The kinetic energy of FBeCl from density matrices under an energy cap

FBeCl is linear, in the order F–Be–Cl along z. It has F–Be = 1.39 Å and Be–Cl = 1.81 Å. Ĥ is the Coulomb Hamiltonian of 10 electrons (20 more are frozen) in 9 orbitals: 2π⁴ 9σ² 3π⁴ of Hartree–Fock (RHF) in cc-pVDZ, and the 4 virtual combinations closest to the ANO-RCC-MB space. Its rounded integrals define a finite-basis problem, not the continuum one. Energies are in mEh, with totals counted from E(RHF) = −573.744 Eh. The Fock levels are 2π −641 (94% on F), 9σ −555 (89% on Cl), 3π −482 (94% on Cl), 4π 179 (89% on Be), 10σ 193 (81% on Be) and 11σ 563 (73% on Be). Percentages are uncertified weights of orbitals on atoms and, below, of vectors in excitations i → a of the RHF determinant (only the largest are listed).

ψ is the lowest of 1386 ¹A₁ states (in C₂v), and A is the kinetic energy, ½Σp² over the 10 active electrons (in Eh). Operators are projected on these states. Enclose ⟨A⟩ in ψ by semidefinite programs over the 504 elements of the one- and two-electron density matrices, given the electron number N, the spin S and an upper bound U on the energy. Bounds are rounded outwards. Widths are taken from the printed bounds; other table entries, intermediate steps and diagnostics use unrounded values.

The one-electron matrix of A has the rounded eigenvalues 0.48 (×2), 1.46, 2.22, 2.34 (×2), 3.06, 3.42 (×2). Filling the unrounded ones from either end with 5 pairs gives A₋ = 13.9 ≤ A ≤ A₊ = 29.2. Shell by shell, RHF gives 4×2.924 (2π) + 2×2.130 (9σ) + 4×2.120 (3π) ≈ 24.44. Every state has ⟨O†O⟩ ≥ 0 for O ~ aa (D), a†a† (Q) and a†a (G), and ⟨O†O + OO†⟩ ≥ 0 for aaa (T1) and a†aa (T2). For O ~ a†a that keep its spin and spatial symmetry, the eigenstate ψ also obeys 9 Brillouin equations ⟨[Ĥ, O]⟩ = 0 (B) and, being the lowest, stability, ⟨[O†, [Ĥ, O]]⟩ ≥ 0 (St). So ⟨A⟩ lies between the extremes of A over all density matrices that pass these tests and have ⟨Ĥ⟩ ≤ U; no gap is needed. With U = −17.76, from full CI, verified dual solutions give these intervals, whose widths are in units of 0.207, the distance from RHF's 24.438 to the uncertified true 24.231:
conditions | largest block | seconds | energy ≥ | ⟨A⟩ | width
D and occupations ≤ 2 | 18 | 0.65 | −7463 | [15.1, 29.2] | 68
DQ | 18 | 0.99 | −181 | [19.1, 25.2] | 29
DQG | 27 | 2.4 | −22.2 | [23.76, 24.61] | 4.1
DQG + B | 27 | 2.2 | −22.2 | [24.04, 24.32] | 1.4
DQG + T1 + T2 | 189 | 87 | −17.88 | [24.16, 24.30] | 0.68
DQG + T1 + T2 + B | 189 | 86 | −17.88 | [24.208, 24.251] | 0.21

B removes 67% of the DQG width. It cannot raise the energy bound, since the relaxed set is closed under orbital rotations. T1 and T2 take the distance from that bound to U from 4.44 to 0.12, for which a square-root law predicts a width of 0.85×√(0.12/4.44) ≈ 0.14; it is 0.14. Keeping occupations between 0 and 2, DQG + B gives [24.00, 24.32] without D, [23.91, 24.33] without Q and [19.4, 24.5] without G.

On states of this N and S, with the squares O†O sorted by O's spin, the DQG certificates read, with rounded multipliers, A − 23.76 ⪰ 0.0484(U − Ĥ) + squares, whose mean in ψ includes 76% from singlet G, 8.4% from triplet Q and 6.4% from singlet Q; and 24.61 − A ⪰ 0.0473(U − Ĥ) + squares, whose mean in ψ includes 69% from singlet G, 10% from triplet Q and 8.3% from triplet G. DQG's extreme one-electron density matrices (uncertified) differ most in:
element | of A | at the minimum | in ψ | at the maximum
2π–4π | 1.03 | −0.096 | −0.028 | 0.028
3π–4π | 0.61 | −0.066 | −0.020 | 0.021
9σ–10σ | 0.54 | −0.047 | −0.016 | 0.011
9σ–11σ | 0.39 | −0.006 | 0.002 | 0.013
The minimum has |⟨[Ĥ, O]⟩| = 90 for the rotation of 2π into 4π, and a violated doublet T2 condition, led by a†(2π) a(2π) a(4π). The maximum has |⟨[Ĥ, O]⟩| = 84 for the rotation of 2π into 4π, and a violated doublet T2 condition, led by a†(2π) a(2π) a(4π).

Looser caps give these intervals, beside the extremes over genuine states under the same cap:
cap U | all ¹A₁ states (uncertified) | DQG | DQG + B | DQG + B + St
none | – | [13.9, 29.2] | [15.7, 27.3] | [18.6, 25.6]
0 (RHF) | [23.4, 25.1] | [23.2, 25.2] | [23.84, 24.47] | [23.84, 24.45]
−16.7 (CISD) | [24.02, 24.44] | [23.71, 24.65] | [24.02, 24.33] | [24.02, 24.33]
−17.76 (full CI) | [24.214, 24.248] | [23.76, 24.61] | [24.04, 24.32] | [24.04, 24.32]

Under the RHF and CISD caps, DQG + B gives a narrower interval than perfect knowledge of which density matrices belong to states would. With no cap, B and St leave 46% of DQG's interval, and B alone 76%. The RHF value, 24.4379, is first excluded by DQG + B, and DQG + T1 + T2 + B proves that correlation in this space lowers ⟨A⟩ by 0.186 to 0.230 Eh.